Two-electron density-matrix bounds for triplet FeSi at 2.6 Å, (10e, 9o)

The bond is stretched from 2.13 to 2.6 Å. H is the Coulomb Hamiltonian of 10 electrons in the 9 natural orbitals of a ³A₂ CASSCF/def2-SVP solution, with 15 inner orbitals (9 a₁, 3 b₁, 3 b₂) kept full. This finite model is defined by its integrals in double precision, and its lower bounds say nothing about the continuum.

Orbitals (C2v labels; main atomic weights):
1 (a₁): Si 3sσ
2 (a₁): σ; Fe 4s 49%, Si 3p 36%
3 (b₁), 4 (b₂): π; Fe 3d 56%, Si 3p 43%
5 (a₁): Fe 3dσ
6 (a₂): Fe 3dδ
7 (b₁), 8 (b₂): π*; Si 3p 55%, Fe 3d 43%
9 (a₁): σ*; Si 3p 53%, Fe 4s 31%, non-valence 14%

The determinant Φ with occupations |222211000⟩ and unpaired spins up lies at −1550.5937 hartree. E is H's lowest triplet eigenvalue, in millihartree (mEh) from there, and −E will be called the correlation energy. How closely does each positivity condition bound E, and what does it forbid?

Energy bounds are rounded outwards (lower ones down, upper ones up). The gaps and percentages that follow come from the printed numbers, and are rounded down where marked ≥.

⟨H⟩ is linear in the one- and two-electron density matrices (the moments), so its minimum under conditions that every state obeys is a lower bound, here certified in interval arithmetic. The minimizing moments are called the optimum. With annihilators a, occupations n = a†a and their total N, ⟨B†B⟩ ≥ 0 for any linear combination B of monomials aa (D), a†a† (Q) or a†a (G). For aaa (T1) or a†aa (T2), the three-electron terms cancel in ⟨B†B + BB†⟩ ≥ 0. With S_z = S = 1, the sum rules are ⟨X(N↑ − 6)⟩ = ⟨X(N↓ − 4)⟩ = ⟨XS₊⟩ = 0 for X = 1 or a†a. They fix 15 ↑↑, 24 ↑↓ and 6 ↓↓ electron pairs, and 3, 15 and 10 hole pairs. The 1,279 distinct moments fill blocks of these sizes.
operators | A₁ | A₂ | B₁ | B₂
D, Q, ΔS_z = 0 | 25 | 16 | 20 | 20
D, Q, ΔS_z = ±1 | 8 | 8 | 10 | 10
G, ΔS_z = 0 | 50 | 32 | 40 | 40
G, ΔS_z = ±1 | 25 | 16 | 20 | 20
T1, ΔS_z = ±1/2 | 80 | 80 | 82 | 82
T1, ΔS_z = ±3/2 | 16 | 24 | 22 | 22
T2, ΔS_z = ±1/2 | 276 | 249 | 264 | 264
T2, ΔS_z = ±3/2 | 80 | 80 | 82 | 82

H couples Φ by V = 373 mEh to a function with occupations |221111110⟩ that lies Δ = 565 above it, so those two alone reach about Δ/2 − √(V² + Δ²/4) = −185. Full CI (1,904 ³A₂ functions) gives a state Ψ with the leading weights |222211000⟩ 0.151, |221111110⟩ 0.109, |222111010⟩ 0.098, |221211100⟩ 0.098, |222011020⟩ 0.075, |220211200⟩ 0.075 and occupations 1.996, 1.664, 1.190, 1.190, 1.000, 1.000, 0.810, 0.810, 0.339. With such a weight, Φ may lie well above the Hartree–Fock determinant, which would make relative gaps look smaller. Ψ proves E ≤ −458.040 and is numerically exact, so a lower bound's gap to that is its own slack. Among cheaper upper bounds, CISD (146 functions) gives −327, CISDT (624 functions) gives −398 and CISDTQ (1,335 functions) gives −442.3, with excitations counted by orbital occupations.

In the ladder, Pauli caps each spin orbital at one electron. An eigenvalue is the least value of a condition's mean square over B with coefficients of norm 1, and the last column has those below −10⁻⁵ of the next two conditions, at each optimum.
conditions | E ≥ | gap | gap over −E | seconds | eigenvalues
D | −9405 | 8946.96 | 1953% | 0.9 | Q −4.0, G −21
D+Pauli | −8118 | 7659.96 | 1672% | 0.9 | Q −1.0, G −7.1
DQ | −3527 | 3068.96 | 670% | 1 | G −2.5, T1 −0.50
DG | −502.0 | 43.96 | 9.6% | 1.2 | Q −0.14, T1 −0.10
DQG | −472.40 | 14.36 | 3.1% | 1.3 | T1 −0.042, T2 −0.073
DQG+T1 | −466.23 | 8.19 | 1.8% | 2.4 | T2 −0.027
DQG+T2 | −460.37 | 2.33 | 0.51% | 16 | T1 −0.0037
DQG+T1+T2 | −459.975 | 1.935 | 0.42% | 19 | –

D alone lets orbital 5 [Fe 3dσ] hold 4.70 electrons, and Pauli closes 14% of the D gap.

The D+Pauli optimum violates Q, for example on orbitals 4 [π] and 8 [π*]. For B = a†₄↑a†₈↑, B†B = (1−n₄↑)(1−n₈↑) = 1 − n₄↑ − n₈↑ + n₄↑n₈↑ has the mean 0.039 in Ψ, but −0.992 in that optimum. In all, Q closes 60% of the D+Pauli gap. Imposing this inequality alone gains next to nothing. All of Q on these 2 orbitals gains next to nothing.

The DQ optimum violates G, for example on orbitals 3, 4 [π] and 7, 8 [π*]. Take B₁ = a†₈↑a₇↓ and B₂ = a†₄↑a₃↓.
rounded mean of | Ψ | DQ
B₁†B₁ = n₇↓(1−n₈↑) = n₇↓ − n₇↓n₈↑ | 0.168 | −0.078
B₂†B₂ = n₃↓(1−n₄↑) = n₃↓ − n₃↓n₄↑ | 0.164 | −0.090
B₁†B₂ = a†₇↓a₈↑a†₄↑a₃↓ = a†₄↑a†₇↓a₈↑a₃↓ | 0.116 | 0.888
The last column's −0.090 for B₂ is already impossible, and the cross term makes it worse. For B = B₁ − B₂, ⟨B†B⟩ = −0.078 − 0.090 − 2×0.888 = −1.944, against 0.100 in Ψ. In all, G closes 99.5% of the DQ gap. Imposing this 2×2 block alone gains next to nothing. All of G on these 4 orbitals gives E ≥ −3458, or 2.3% of the gain from G.

The DG optimum violates Q, for example on orbitals 1 [Si 3sσ], 4 [π] and 8 [π*]. Take B₁ = a†₄↓a†₈↑, B₂ = a†₄↑a†₈↓ and B₃ = a†₁↑a†₁↓.
rounded mean of | Ψ | DG
B₁†B₁ = (1−n₄↓)(1−n₈↑) = 1 − n₄↓ − n₈↑ + n₄↓n₈↑ | 0.085 | 0.119
B₂†B₂ = (1−n₄↑)(1−n₈↓) = 1 − n₄↑ − n₈↓ + n₄↑n₈↓ | 0.081 | 0.092
B₃†B₃ = (1−n₁↑)(1−n₁↓) = 1 − n₁↑ − n₁↓ + n₁↑n₁↓ | 0.001 | 0.030
B₁†B₂ = a₈↑a₄↓a†₄↑a†₈↓ = a†₄↑a†₈↓a₈↑a₄↓ | 0.081 | 0.076
B₁†B₃ = a₈↑a₄↓a†₁↑a†₁↓ = a†₁↑a†₁↓a₈↑a₄↓ | 0.002 | −0.043
B₂†B₃ = a₈↓a₄↑a†₁↑a†₁↓ = a†₁↑a†₁↓a₈↓a₄↑ | 0.002 | 0.065
For B = B₁ − B₂ + B₃, the last column gives ⟨B†B⟩ = 0.119 + 0.092 + 0.030 − 2×0.076 − 2×0.043 − 2×0.065 = −0.127, against 0.005 in Ψ. In all, Q closes 67% of the DG gap. Imposing this 3×3 block alone gives E ≥ −501.6, or 1.4% of the gain from Q. All of Q on these 3 orbitals gives E ≥ −499.0, or 10% of that gain.

The DQG optimum violates T1, for example on orbitals 2 [σ] and 6 [Fe 3dδ]. For B = a₆↓a₆↑a₂↓ (braces are anticommutators), {B†, B} = n₂↓n₆↑n₆↓ + (1−n₂↓)(1−n₆↑)(1−n₆↓) = 1 − n₂↓ − n₆↑ − n₆↓ + n₂↓n₆↑ + n₂↓n₆↓ + n₆↑n₆↓ has the rounded mean 0.000 in Ψ, but −0.011 in that optimum. In all, T1 closes 43% of the DQG gap. Imposing this inequality alone gives E ≥ −472.36, or 0.6% of the gain from T1. All of T1 on these 2 orbitals gives E ≥ −472.36, or 0.6% of that gain.

The DQG optimum violates T2, for example on orbitals 3, 4 [π] and 7, 8 [π*]. Take B₁ = a†₈↓a₃↓a₃↑, B₂ = a†₈↓a₇↓a₇↑ and B₃ = a†₄↓a₇↓a₃↑.
rounded mean of | Ψ | DQG
{B₁†, B₁} = n₃↑n₃↓(1−n₈↓) + (1−n₃↑)(1−n₃↓)n₈↓ = n₈↓ + n₃↑n₃↓ − n₃↑n₈↓ − n₃↓n₈↓ | 0.361 | 0.335
{B₂†, B₂} = n₇↑n₇↓(1−n₈↓) + (1−n₇↑)(1−n₇↓)n₈↓ | 0.282 | 0.322
{B₃†, B₃} = n₃↑(1−n₄↓)n₇↓ + (1−n₃↑)n₄↓(1−n₇↓) | 0.077 | 0.053
{B₁†, B₂} = [(1−n₈↓) + n₈↓]a†₃↑a†₃↓a₇↓a₇↑ = a†₃↑a†₃↓a₇↓a₇↑ | −0.306 | −0.298
{B₁†, B₃} = −[n₃↑ + (1−n₃↑)]a†₃↓a†₄↓a₈↓a₇↓ = −a†₃↓a†₄↓a₈↓a₇↓ | −0.119 | −0.071
{B₂†, B₃} = [n₇↓ + (1−n₇↓)]a†₄↓a†₇↑a₈↓a₃↑ = a†₄↓a†₇↑a₈↓a₃↑ | 0.116 | 0.140
For B = B₁ + 2B₂ − 2B₃, the last column gives ⟨B†B + BB†⟩ = 0.335 + 4×0.322 + 4×0.053 − 4×0.298 + 4×0.071 − 8×0.140 = −0.193, against 0.121 in Ψ. In all, T2 closes 84% of the DQG gap. Imposing this 3×3 block alone gives E ≥ −472.36, or 0.3% of the gain from T2. All of T2 on these 4 orbitals gives E ≥ −471.80, or 5.0% of that gain.

The DQG+T1 optimum violates T2, for example on orbitals 1 [Si 3sσ] and 6 [Fe 3dδ]. For B = a†₁↑a₆↓a₆↑, {B†, B} = (1−n₁↑)n₆↑n₆↓ + n₁↑(1−n₆↑)(1−n₆↓) = n₁↑ − n₁↑n₆↑ − n₁↑n₆↓ + n₆↑n₆↓ has the mean 0.0001 in Ψ, but −0.0018 in that optimum. In all, T2 closes 76% of the DQG+T1 gap. Imposing this inequality alone gains next to nothing. All of T2 on these 2 orbitals gains next to nothing.

The optima's moments, here and above, are uncertified. In this selection, n with no arrow counts both spins, and S is an orbital's spin.
rounded mean of | Ψ | DQG+T1+T2 | DQG+T1 | DQG | DQ
n₁ | 1.996 | 1.994 | 1.987 | 1.982 | 1.407
n₂ | 1.664 | 1.661 | 1.673 | 1.676 | 1.295
n₃, n₄ | 1.190 | 1.213 | 1.230 | 1.234 | 1.005
n₅ | 1.000 | 1.010 | 1.022 | 1.040 | 1.037
n₆ | 1.000 | 1.000 | 1.004 | 1.002 | 1.000
n₇, n₈ | 0.810 | 0.785 | 0.755 | 0.753 | 0.996
n₉ | 0.339 | 0.339 | 0.344 | 0.325 | 1.261
a†₇↑a†₇↓a₃↓a₃↑ | −0.307 | −0.305 | −0.302 | −0.298 | −0.027
a†₉↑a†₉↓a₂↓a₂↑ | −0.265 | −0.262 | −0.265 | −0.304 | −0.022
a†₉↑a†₉↓a₁↓a₁↑ | −0.025 | −0.027 | −0.045 | −0.047 | 0.006
S₅·S₆ | 0.249 | 0.247 | 0.242 | 0.238 | 0.053
S₄·S₈ | 0.088 | 0.080 | 0.072 | 0.074 | 0.055

So −459.975 ≤ E ≤ −458.040. CISD provably holds at least 327/472.40 ≥ 69.2% of the correlation energy by DQG, and 327/459.975 ≥ 71.0% by DQG+T1+T2.